Lowest level of a nonomino with free and hard walls

· · A B C
· D E F ·
G H I · ·

In the union of these 9 unit squares, a particle has the energy ∫|∇ψ|² + ∮αψ², so that ∂ψ/∂n + αψ = 0 on the boundary. Here α = ∞ (hard, ψ = 0) along the bottom of F; and α = 0 (free, or Neumann) on every other wall. Bound the lowest eigenvalue λ, in the continuum. Then bound the probabilities of some well-occupied squares.

Bounds, including those on probabilities, are rounded outwards (lower ones down, upper ones up). Gaps and the probabilities' ranges come from the printed bounds.

Along a straight run of squares, the energy per unit probability is at least the lowest level of an interval with the same length and end coefficients.

direction | runs | length | α at the ends | level ≥
along x | ABC, DEF, GHI | 3 | 0, 0 | 0
along y | AEI | 3 | 0, 0 | 0
along y | BF | 2 | 0, ∞ | 0.616
along y | C, G | 1 | 0, 0 | 0
along y | DH | 2 | 0, 0 | 0

No square's two runs are cheaper than A's, so slicing gives only λ ≥ 0.

From above, try a piecewise bilinear ψ with these corner values:

 ·  · 11 11 11 11
 · 14 11  9  9 12
19 16 12  0  0  ·
19 17 12 10  ·  ·

Summed over A to I, ∫|∇ψ|² = (16 + 24 + 24 + 88 + 490 + 486 + 40 + 124 + 544)/6 = 306 and ∫ψ² = (3976 + 3612 + 4170 + 6364 + 2524 + 972 + 11362 + 7372 + 2848)/36 = 1200. So λ ≤ 51/200 ≤ 0.2550.

Hersch's method gives each shared edge its own number p, and adds p∫ψ² over that edge to the energy on one side and −p∫ψ² on the other, which changes nothing in total. Each square then separates into intervals with these Robin coefficients at their ends (α at walls), and λ is at least the lowest square's level. The table gives each interval's two coefficients and its ground state, with rounded constants and coordinates measured within the square, and adds up the exact levels, each rounded down.

square | x ends: ground state | y ends: ground state | level ≥
A | (0, 0.14): cos(0.366x) | (−0.02, 0): cosh(0.142(1−y)) | 0.133 − 0.021 = 0.112
B | (−0.14, −0.11): cosh(0.506(1−x) − 0.22) | (0.42, 0): cos(0.606(1−y)) | −0.256 + 0.367 = 0.111
C | (0.11, 0): cos(0.326(1−x)) | (0, 0): 1 | 0.106
D | (0, 0.23): cos(0.462x) | (−0.1, 0): cosh(0.322(1−y)) | 0.213 − 0.104 = 0.109
E | (−0.23, 1): sin(0.654(1−x) + 0.58) | (−0.3, 0.02): cosh(0.561(1−y) + 0.036) | 0.427 − 0.315 = 0.112
F | (−1, 0): cosh(1.20(1−x)) | (∞, −0.42): sin(1.25y) | −1.440 + 1.551 = 0.111
G | (0, 0.11): cos(0.326x) | (0, 0): 1 | 0.106
H | (−0.11, 0.15): cos(0.152x + 0.63) | (0, 0.1): cos(0.311y) | 0.023 + 0.096 = 0.119
I | (−0.15, 0): cosh(0.397(1−x)) | (0, 0.3): cos(0.522y) | −0.158 + 0.272 = 0.114

Hence λ ≥ 0.106, set by C and G. Subdividing tightens this. Each row below uses the optimal p on its grid for the lower bound, and Rayleigh–Ritz with piecewise biquadratic functions for the upper one. Graded parts grow as 1:3:5:… from both ends.

parts per side | numbers p | functions | lower | upper | gap/upper | time
1 | 10 | 50 | 0.111 | 0.205 | 46% | 8 ms
2 equal | 56 | 172 | 0.132 | 0.193 | 32% | 20 ms
4 graded | 256 | 632 | 0.153 | 0.181 | 15% | 30 ms
8 graded | 1088 | 2416 | 0.164 | 0.176 | 6.8% | 0.1 s
16 graded | 4480 | 9440 | 0.1689 | 0.1738 | 2.8% | 0.5 s

Add a potential ±v where the ground state has probability P. As a trial state it gives λ(±v) ≤ λ ± vP, so with λ ≤ 0.1738, Hersch's lower bounds on λ(+v) and λ(−v) confine P.

place | v | λ(+v) ≥ | λ(−v) ≥ | proved range of P | best trial state
G | 0.2 | 0.2072 | 0.1105 | 16.7% to 31.7% | 24.2%
H | 0.5 | 0.2409 | 0.0647 | 13.4% to 21.9% | 17.7%
D | 0.5 | 0.2309 | 0.0789 | 11.4% to 19.0% | 14.9%
I | 0.5 | 0.2117 | 0.1022 | 7.5% to 14.4% | 10.3%